Three to six bosons with a Yukawa potential in two dimensions: energy bounds

N bosons move in the two-dimensional continuum at zero total momentum, with H = Σpᵢ²/2m + Σv(rᵢⱼ) and
v(r) = −0.8 exp(−r)/r.
Units are ħ = m = 1. Bound the ground-state energy E for N = 3 to 6, and decide which clusters are stable.

Bounds and ranges are rounded outwards (lower ends down, upper ends up), with pair levels and h's gap to the continuum rounded down, and ⟨h⟩ and its terms up. Percentages come from the printed numbers, and those after ≤ are rounded up.

Pair bounds. E is at least the number of pairs times the lowest level of h = −a∇² + v. Dropping each pair's overall motion gives a = 1/(N − 1); the Hall–Post identity Σ(pᵢ − pⱼ)² = NΣpᵢ² − (Σpᵢ)² drops nothing and gives a = 2/N. From above, exp(−Σrᵢⱼ²/2Ns) gives each pair ⟨h⟩ = a/2s + ⟨v⟩. Percentages are gaps to the best upper bound, relative to its size.

N = 3. With a = 0.5, E ≥ 3 × (−0.677) = −2.031 (96%); with a ≈ 0.6667, E ≥ 3 × (−0.407) = −1.221 (18%, 0.02 s). At s = 0.606, E ≤ 3 × (0.5501 − 0.7608) = −0.6321; a function of Σrᵢⱼ² reaches −0.9078.

N = 4. With a ≈ 0.3333, E ≥ 6 × (−1.261) = −7.566 (128%); with a = 0.5, E ≥ 6 × (−0.677) = −4.062 (23%, 0.01 s). At s = 0.299, E ≤ 6 × (0.8362 − 1.2446) = −2.4504; a function of Σrᵢⱼ² reaches −2.9539.

N = 5. With a = 0.25, E ≥ 10 × (−1.870) = −18.700 (141%); with a = 0.4, E ≥ 10 × (−0.964) = −9.640 (24%, 0.02 s). At s = 0.18, E ≤ 10 × (1.112 − 1.736) = −6.240; a function of Σrᵢⱼ² reaches −7.041.

N = 6. With a = 0.2, E ≥ 15 × (−2.49) = −37.35 (146%); with a ≈ 0.3333, E ≥ 15 × (−1.27) = −19.05 (26%, 0.01 s). At s = 0.121, E ≤ 15 × (1.378 − 2.229) = −12.765; a function of Σrᵢⱼ² reaches −13.919.

Upper bounds from sums of K Gaussians exp(−Σcᵢⱼrᵢⱼ²), symmetrized as needed:
system | K | E ≤ | gap to the best lower bound | time
N = 3 | 1 | −0.632 | 57% | 0.01 s
N = 3 | 4 | −1.017 | 20% | 0.1 s
N = 3 | 12 | −1.034 | 18% | 0.2 s
N = 3 | 32 | −1.034 | 18% | 1.9 s
N = 4 | 1 | −2.450 | 49% | 0.01 s
N = 4 | 4 | −3.291 | 23% | 0.3 s
N = 4 | 10 | −3.313 | 23% | 1.4 s
N = 4 | 24 | −3.315 | 23% | 7.7 s
N = 5 | 1 | −6.249 | 44% | 0.03 s
N = 5 | 2 | −7.629 | 26% | 0.6 s
N = 5 | 6 | −7.763 | 24% | 4.8 s
N = 5 | 14 | −7.772 | 24% | 27 s
N = 6 | 1 | −12.77 | 41% | 0.3 s
N = 6 | 2 | −14.99 | 27% | 5.5 s
N = 6 | 4 | −15.13 | 26% | 26 s
N = 6 | 7 | −15.17 | 26% | 79 s
Temple's inequality is not used, as it needs ⟨H²⟩, which for this potential and these states diverges.

Uncertified moments, in h's lowest level / in the last trial state:
N | ⟨T⟩ | rms r | R: probability of r < R
3 | 2.318 / 2.114 | 1.216 / 1.176 | 0.24: 0.097 / 0.081; 0.79: 0.496 / 0.476; 2.4: 0.950 / 0.962
4 | 6.732 / 5.948 | 0.8524 / 0.8125 | 0.18: 0.103 / 0.080; 0.57: 0.503 / 0.474; 1.7: 0.953 / 0.970
5 | 14.64 / 12.72 | 0.6589 / 0.6240 | 0.14: 0.102 / 0.075; 0.44: 0.497 / 0.463; 1.3: 0.952 / 0.972
6 | 27.00 / 23.20 | 0.5383 / 0.5076 | 0.11: 0.094 / 0.066; 0.36: 0.495 / 0.457; 1: 0.941 / 0.964
Dividing ⟨h⟩'s excess by h's even-parity gap bounds the chance that a pair is outside that level: (−0.3446 + 0.407)/0.406 ≤ 16% for N = 3, (−0.5525 + 0.677)/0.676 ≤ 19% for N = 4, (−0.7772 + 0.964)/0.963 ≤ 20% for N = 5 and (−1.011 + 1.27)/1.26 ≤ 21% for N = 6.

Results. Two particles have energy in [−0.17014, −0.17013]. For N = 3, −1.221 ≤ E ≤ −1.034: it is 0.86 to 1.06 below its lowest break-up threshold. For N = 4, −4.062 ≤ E ≤ −3.315: it is 2.09 to 3.03 below its lowest break-up threshold. For N = 5, −9.640 ≤ E ≤ −7.772: it is 3.7 to 6.4 below its lowest break-up threshold. For N = 6, −19.05 ≤ E ≤ −15.17: it is 5.5 to 11.3 below its lowest break-up threshold.